Cutting benzo[ghi]perylene into fragments: lower bounds in the Hubbard model

The molecule is C₂₂H₁₂, with the SMILES c1cc2ccc3ccc4ccc5cccc6c(c1)c2c3c4c56. Its 22 carbons, numbered in that order, have one π orbital each, and the 27 bonds are 1–2–…–18, 19–20–21–22, 1–18, 3–19, 6–20, 9–21, 12–22, 16–22 and 17–19. The Hamiltonian is H = −t Σ hᵢⱼ + U Σ nᵢ↑nᵢ↓, where hᵢⱼ = Σσ (c†ᵢσ cⱼσ + h.c.) hops along a bond. Here t = 1 and U = 4, so energies are in units of t.

We bound E₀, the lowest energy of this finite lattice model with 22 π electrons, using interacting pieces of at most six atoms.

Bounds are rounded outwards (lower ones down, upper ones up), unless marked “about”. Gaps and percentages come from the printed numbers.

From above, the best determinant found, which breaks spin symmetry with |n↑ − n↓| up to 0.77, gives −12.382 and a matrix-product state of bond dimension 300 gives E₀ ≤ −14.954, with a hopping energy of −25.7. For a lower bound, put xᵢ = nᵢ − 1 and qᵢ = xᵢ²/2. Since Σxᵢ = 0, the on-site terms equal 4Σqᵢ. If H is cut into pieces, E₀ is at least the sum of their lowest eigenvalues, each taken over all electron numbers N and spins S (Anderson's bound).

Start with the hexagons. Each term is shared equally among those of the six pieces that contain it. Like pieces share a row.

piece | how many | N, S | energy ≥
−(h₁₂ + h₁,₁₈ + h₂₃ + h₁₇,₁₈) − (1/2)(h₃,₁₉ + h₁₇,₁₉) + 4(q₁ + q₂ + q₁₈) + 2(q₃ + q₁₇) + (4/3)q₁₉ | 2 | 6, 0 | −3.414
−(h₃₄ + h₄₅ + h₅₆) − (1/2)(h₃,₁₉ + h₆,₂₀ + h₁₉,₂₀) + 2(q₃ + q₆) + 4(q₄ + q₅) + (4/3)(q₁₉ + q₂₀) | 3 | 6, 0 | −3.240
−h₁₆,₁₇ − (1/2)(h₁₆,₂₂ + h₁₇,₁₉ + h₁₉,₂₀ + h₂₀,₂₁ + h₂₁,₂₂) + 2(q₁₆ + q₁₇) + (4/3)(q₁₉ + q₂₀ + q₂₁ + q₂₂) | 1 | 6, 0 | −2.869

So E₀ ≥ −2×3.414 − 3×3.240 − 2.869 = −19.417. The pieces' ground states disagree: ⟨h₂₀,₂₁⟩ is 1.03 in {16, 17, 19, 20, 21, 22} but 1.46 in {6, 7, 8, 9, 20, 21} (the symmetry-averaged trial state has 0.86), and ⟨q₁₆⟩ is 0.140 in {12, 13, 14, 15, 16, 22} but 0.161 in {16, 17, 19, 20, 21, 22} (the trial state has 0.132). Moving a little of a term to the piece where it contributes the higher energy raises the sum.

The next table tunes the shares, then adds a free-electron piece that spans the whole graph (its minimum is −Σ|one-electron levels|), and then lets overlapping pieces trade terms Sᵢ·Sⱼ, xᵢxⱼ and longer hops that cancel in the sum.

pieces | how many | atoms in each | equal | tuned | free piece | trades | gap/hopping energy | seconds
bonds | 27 | 2 | −36.41 | −36.31 | −26.54 | −26.54 | 45% | 4.1
stars (an atom and its neighbours) | 22 | 3–4 | −21.26 | −18.47 | −18.47 | −18.33 | 13% | 4.7
connected triples | 42 | 3 | −24.02 | −21.97 | −21.09 | −21.07 | 24% | 8.6
hexagons | 6 | 6 | −19.42 | −19.22 | −18.99 | −18.94 | 16% | 11
connected sets of four | 77 | 4 | −23.81 | −18.09 | −18.09 | −17.52 | 10% | 54
bonds with all their neighbours | 27 | 4–6 | −20.82 | −17.57 | −17.57 | −16.84 | 7.3% | 67

For the bonds with all their neighbours, the three steps remove 55%, 0% and 12% of the equal shares' gap. The stars end above the hexagons, although the latter have up to six atoms. Without the free piece, the tuned bonds do worse than simply dropping U, which gives about −31.43.

Here is a whole certificate on the stars, with the shares from the column “tuned” rounded. Copies are images under the twofold symmetry of H. A piece's slack is its mean in the symmetry-averaged trial state less its bound.

piece | copies | N, S | energy ≥ | slack
−0.4h₁₂ − 0.3h₂₃ + 0.3q₁ + 2.6q₂ − 0.1q₃ | 2 | 2, 0 or 4, 0 | −0.524 | 0.111
−0.6(h₁₂ + h₁,₁₈) + 3.4q₁ + 0.7q₂ + 0.5q₁₈ | 2 | 3, 1/2 | −0.896 | 0.140
−0.4h₁,₁₈ − 0.3h₁₇,₁₈ + 0.3q₁ − 0.1q₁₇ + 2.7q₁₈ | 2 | 2, 0 or 4, 0 | −0.513 | 0.116
−0.7h₂₃ − 0.6h₃₄ − 0.5h₃,₁₉ + 0.7q₂ + 4.2q₃ + 0.2q₄ − 0.1q₁₉ | 2 | 3, 1/2 or 5, 1/2 | −1.202 | 0.235
−0.4h₃₄ − 0.5h₄₅ − 0.1q₃ + 3.1q₄ + 0.7q₅ | 2 | 3, 1/2 | −0.640 | 0.108
−0.5(h₃,₁₉ + h₁₇,₁₉ + h₁₉,₂₀) + 4q₁₉ + 0.1q₂₀ | 2 | tie, 3 to 5 electrons | −0.988 | 0.206
−0.5h₄₅ − 0.4h₅₆ + 0.7q₄ + 3q₅ − 0.1q₆ | 2 | 3, 1/2 | −0.651 | 0.107
−0.6(h₅₆ + h₆₇) − 0.5h₆,₂₀ + 0.3(q₅ + q₇) + 4.2q₆ − 0.1q₂₀ | 2 | 3, 1/2 or 5, 1/2 | −1.127 | 0.234
−0.4h₆₇ − 0.5h₇₈ − 0.1q₆ + 3q₇ + 0.7q₈ | 2 | 3, 1/2 | −0.651 | 0.111
−0.5(h₆,₂₀ + h₁₉,₂₀ + h₂₀,₂₁) + 0.1(q₁₉ + q₂₁) + 3.9q₂₀ | 2 | 4, 1 | −0.989 | 0.218
−0.7h₁₅,₁₆ − 0.5(h₁₆,₁₇ + h₁₆,₂₂) + 0.8q₁₅ + 4.1q₁₆ | 2 | tie, 3 to 5 electrons | −1.108 | 0.226

So E₀ ≥ −2×0.524 − 2×0.896 − 2×0.513 − 2×1.202 − 2×0.640 − 2×0.988 − 2×0.651 − 2×1.127 − 2×0.651 − 2×0.989 − 2×1.108 = −18.578. The slacks of all copies add up to 3.624, which is this certificate's gap, and 13% of that lies in the piece on {2, 3, 4, 19} and its image. The best entry in the table of all the cuts gives −16.84 ≤ E₀ ≤ −14.954.